The best order of 8 unequal screened charges in a linear harmonic trap

8 classical particles move on the x axis: 4 of kind A (charge q = 4, trap energy 0.5x²), 3 of kind B (charge q = 6, trap energy 0.5x²) and 1 of kind C (charge q = 9, trap energy 0.5x²). A pair at distance r adds qq′ exp(−r)/r. Find the order in the ground state, and enclose its energy E₀.

Bounds, including the cost of other orders, are rounded outwards (lower ones down, upper ones up), and the closest rival's energy down and its slack up. Percentages come from the printed bounds.

Clusters first. Write each trap energy as kx²/2. The k total 8, so Lagrange's identity bounds the trap energy below by Σ_pairs kk′r²/16, and each pair can be minimized alone.
pair | number | energy | best r | minimum
AA | 6 | (1/16)r² + 16 exp(−r)/r | 2.967 | 0.8277
AB | 12 | (1/16)r² + 24 exp(−r)/r | 3.202 | 0.9457
AC | 4 | (1/16)r² + 36 exp(−r)/r | 3.444 | 1.0752
BB | 3 | (1/16)r² + 36 exp(−r)/r | 3.444 | 1.0752
BC | 3 | (1/16)r² + 54 exp(−r)/r | 3.694 | 1.2164
So E₀ ≥ 27.49. The sum of a triple's three such pair energies has the minimum (certified as below) AAA 3.397 (×4), AAB 3.667 (×18), AAC 3.961 (×6), BAB 3.944 (×12), BAC 4.245 (×12), BBB 4.527 (×1), BBC 4.857 (×3). Each pair lies in 6 triples, and dividing the total by 6 gives E₀ ≥ 36.78. The 70 clusters of 4, divided by 15, give 45.07. The 56 clusters of 5, divided by 20, give 52.58.

In a fixed order each pair energy is convex in x′ − x, so it lies above its tangent at trial positions, a constant force qq′ e⁻ʳ(1 + r)/r². The particles then decouple. With G the net force on one from the others, minimizing kx²/2 − Gx gives E ≥ E_trial − Σ (kx − G)²/(2k) for that whole order. Take BBAAAABC at −5.08, −3.23, −1.79, −0.6, 0.55, 1.73, 3.17, 5.25. For each later particle, a row gives the distance, the pair energy and the force on that particle.
B₁ | 1.85, 3.0598, 4.714 | 3.29, 0.2718, 0.354 | 4.48, 0.0607, 0.074 | 5.63, 0.0153, 0.018 | 6.81, 0.0039, 0.004 | 8.25, 0.0011, 0.001 | 10.33, 0.0002, 0.0002
B₂ | 1.44, 3.9488, 6.691 | 2.63, 0.6578, 0.908 | 3.78, 0.1449, 0.183 | 4.96, 0.0339, 0.041 | 6.4, 0.0093, 0.011 | 8.48, 0.0013, 0.001
A₃ | 1.19, 4.0904, 7.528 | 2.34, 0.6587, 0.94 | 3.52, 0.1345, 0.173 | 4.96, 0.0339, 0.041 | 7.04, 0.0045, 0.005
A₄ | 1.15, 4.4054, 8.236 | 2.33, 0.6681, 0.955 | 3.77, 0.1468, 0.186 | 5.85, 0.0177, 0.021
A₅ | 1.18, 4.1665, 7.697 | 2.62, 0.6669, 0.921 | 4.7, 0.0697, 0.084
A₆ | 1.44, 3.9488, 6.691 | 3.52, 0.3027, 0.389
B₇ | 2.08, 3.2434, 4.803
particle | G | kx | slack
B₁ | −5.1652 | −5.08 | 0.0036
B₂ | −3.121 | −3.23 | 0.0059
A₃ | −1.642 | −1.79 | 0.011
A₄ | −0.888 | −0.6 | 0.041
A₅ | 0.675 | 0.55 | 0.0078
A₆ | 1.79 | 1.73 | 0.0018
B₇ | 3.048 | 3.17 | 0.0074
C₈ | 5.3032 | 5.25 | 0.0014
The rows' pair energies sum to 3.4128 + 4.796 + 4.922 + 5.238 + 4.9031 + 4.2515 + 3.2434, and the trap adds 40.3551. The minimum for BBAAAABC is therefore in [71.041, 71.122].

trial for BBAAAABC | lower | upper | gap/E₀
equal spacing 1.5 from −5.25, matched to the equilibrium | −69 | 78 | 207%
equilibrium rounded to 0.1 | 63.8 | 71.3 | 11%
equilibrium rounded to 0.01 | 71.041 | 71.122 | 0.11%
equilibrium rounded to 0.001 | 71.11967 | 71.11994 | 0.00038%
Measured from the final upper bound, the cluster bounds leave 61%, 48%, 37% and 26%.

The closest rival, BBAAABAC, taken at −5.11, −3.26, −1.82, −0.64, 0.52, 1.86, 3.28, 5.18, has the unbalanced forces −0.058, 0.12, −0.01, 0.056, −0.105, −0.03, −0.012, 0.028, so it can't go below its energy less its slack, 71.976 − 0.017 = 71.959. Certifying all 140 orders (up to reflection) at their equilibria, in interval arithmetic, took 0.3 s. The table has the lowest 14 and the highest two.
rank | order | spacings | E, at least
1 | BBAAAABC | 1.86, 1.44, 1.18, 1.16, 1.18, 1.44, 2.09 | 71.11992
2 | BBAAABAC | 1.86, 1.44, 1.18, 1.16, 1.34, 1.42, 1.90 | 71.975
3 | BABAAABC | 1.68, 1.42, 1.34, 1.16, 1.18, 1.43, 2.08 | 72.026
4 | BBBAAAAC | 1.85, 1.60, 1.34, 1.16, 1.18, 1.26, 1.91 | 72.057
5 | BAAAABBC | 1.69, 1.27, 1.18, 1.16, 1.34, 1.60, 2.07 | 72.17
6 | BBAABAAC | 1.85, 1.43, 1.18, 1.31, 1.33, 1.26, 1.90 | 72.40
7 | BBABAAAC | 1.85, 1.43, 1.33, 1.31, 1.18, 1.26, 1.91 | 72.41
8 | BAABAABC | 1.68, 1.26, 1.33, 1.31, 1.18, 1.43, 2.08 | 72.47
9 | BAAABABC | 1.69, 1.26, 1.18, 1.31, 1.33, 1.43, 2.08 | 72.51
10 | BABAABAC | 1.68, 1.42, 1.34, 1.15, 1.34, 1.42, 1.90 | 72.89
11 | BBAAAACB | 1.86, 1.44, 1.18, 1.15, 1.18, 1.63, 2.05 | 73.07
12 | BABABAAC | 1.68, 1.42, 1.34, 1.31, 1.33, 1.26, 1.90 | 73.33
13 | BAABABAC | 1.68, 1.26, 1.33, 1.31, 1.34, 1.42, 1.90 | 73.35
14 | BABBAAAC | 1.67, 1.41, 1.50, 1.31, 1.17, 1.26, 1.90 | 73.40
139 | AABBBCAA | 1.45, 1.39, 1.48, 1.45, 1.67, 1.57, 1.44 | 82.84
140 | AABBCBAA | 1.45, 1.39, 1.48, 1.64, 1.66, 1.39, 1.44 | 83.51
The first equilibrium's energy is at most 71.11993. So 71.11992 ≤ E₀ ≤ 71.11993, and the ground state is BBAAAABC. Any inequivalent order costs at least 0.85 more, about 1.2% of E₀.